The mixture A₄B₂C in a three-dimensional trap, with Gaussian forces

Four bosons A of mass 4, two bosons B of mass 1 and one particle C of mass 2 move in ℝ³, each with p²/2m + ½mx² (ħ = ω = 1). A pair at distance r has V = −0.2 exp(−r²) for AA, V = −0.2 exp(−r²) for AB, V = 0.8 exp(−r²) for AC, V = −0.2 exp(−r²) for BB and V = −0.2 exp(−r²) for BC. E is the ground-state energy.

Bounds, including those on the pairs' levels, are rounded outwards (lower ones down, upper ones up). The gap and percentages come from the printed numbers.

The total mass is 16 + 2 + 2 = 20. Post's identity makes H − 3/2 a sum of pair terms ½wp² + ½kr² + V, with k = mm′/20 and w = (m + m′)²/(20mm′). Bazley's projection certifies their levels.
pair | number | k | w | √(wk) | first order | level ≥
AA | 6 | 4/5 | 1/5 | 0.4000 | 0.6000 − 0.1089 | 0.4885
AB | 8 | 1/5 | 5/16 | 0.2500 | 0.3750 − 0.0593 | 0.3116
AC | 4 | 2/5 | 9/40 | 0.3000 | 0.4500 + 0.3456 | 0.7319
BB | 1 | 1/20 | 1/5 | 0.1000 | 0.1500 − 0.0385 | 0.1038
BC | 2 | 1/10 | 9/40 | 0.1500 | 0.2250 − 0.0506 | 0.1681
So E ≥ 1.5 + 6 × 0.4885 + 8 × 0.3116 + 4 × 0.7319 + 0.1038 + 2 × 0.1681 = 10.2914.

The internal kinetic energy of A₄ and B₂ can be reshared, since any normalized mix of pᵢ − P/N, pⱼ − P′/N′ and two species' relative momentum is conjugate to r, with P and P′ their total momenta. A share s from N bosons of total mass M gives like pairs w = 4s/M, and n unlike pairs √w = Σ√(s(N − 1)²/Mn) + √((M + M′)²/20MM′n). A gives 0.846 (was 4/5) to AA, 0.117 (was 1/10) to AB and 0.037 (was 1/10) to AC; B gives 0.766 (was 4/5) to AB, 0.122 (was 1/10) to BB and 0.112 (was 1/10) to BC (0.48 s to optimize).
pair | w, rounded down | √(wk) | first order | level ≥
AA | 0.846 × 1/4 ≥ 0.21150 | 0.4113 | 0.6170 − 0.1073 | 0.5071
AB | [√(0.117 × 9/128) + √(0.766 × 1/16) + √(81/1280)]² ≥ 0.31479 | 0.2509 | 0.3764 − 0.0591 | 0.3131
AC | [√(0.037 × 9/64) + √(81/640)]² ≥ 0.18308 | 0.2706 | 0.4059 + 0.3685 | 0.7027
BB | 0.122 × 2 ≥ 0.24400 | 0.11045 | 0.1657 − 0.0348 | 0.1246
BC | [√(0.112 × 1/4) + √(1/10)]² ≥ 0.23383 | 0.1529 | 0.2294 − 0.0497 | 0.1735
Now E ≥ 1.5 + 6 × 0.5071 + 8 × 0.3131 + 4 × 0.7027 + 0.1246 + 2 × 0.1735 = 10.3298.

From above take exp(−½Σar²), with a = 0.88 for AA, 0.23 for AB, 0.24 for AC, 0.065 for BB and 0.12 for BC. A pair has ⟨r²⟩ = (3/2)R and ⟨exp(−r²)⟩ = (1 + R)^(−3/2), where R is its resistance in a network of conductances a. Modes within A have stiffness 4 × 0.88 + 2 × 0.23 + 1 × 0.24 = 4.22 and within B have stiffness 4 × 0.23 + 2 × 0.065 + 1 × 0.12 = 1.17. Energies are rounded up.
pair | R | (3/4)a(1/m + 1/m′) | (3/4)kR | ⟨V⟩ | all such pairs
AA | 2/4.22 ≈ 0.473934 | 0.33000 | 0.28437 | −0.11176 | 3.01566
AB | (3/4)/4.22 + (1/2)/1.17 + 1/2.032 ≈ 1.097202 | 0.21563 | 0.16459 | −0.06585 | 2.51496
AC | (3/4)/4.22 + 1/1.17231 ≈ 1.03074 | 0.13500 | 0.30923 | 0.27645 | 2.88272
BB | 2/1.17 ≈ 1.7094 | 0.09750 | 0.06411 | −0.04484 | 0.11677
BC | (1/2)/1.17 + 1/0.87086 ≈ 1.57564 | 0.13500 | 0.11818 | −0.04838 | 0.40960
With the centre of mass, E ≤ 10.4398.

So 10.3298 ≤ E ≤ 10.4398. The gap 0.1100 is 4.5% of the trial state's Σ|⟨V⟩| = 2.44, and resharing closed 26% of Post's. Gaussians of the unrounded widths overshoot the reshared levels by totals of 0.0013 for AA, 0.0065 for AB, 0.0648 for AC, 0.0017 for BB and 0.0152 for BC, leaving 0.0205 for the trial state's extra kinetic energy and rounding. Attraction wins, as E is below the free 10.5.

Changing only AB gives:
V for AB | A's share to AB | Post | reshared | upper
0.2 exp(−r²) | 0.072 | 11.240 | 11.297 | 11.409
−0.1 exp(−r²) | 0.104 | 10.553 | 10.592 | 10.697
−0.4 exp(−r²) | 0.147 | 9.717 | 9.766 | 9.894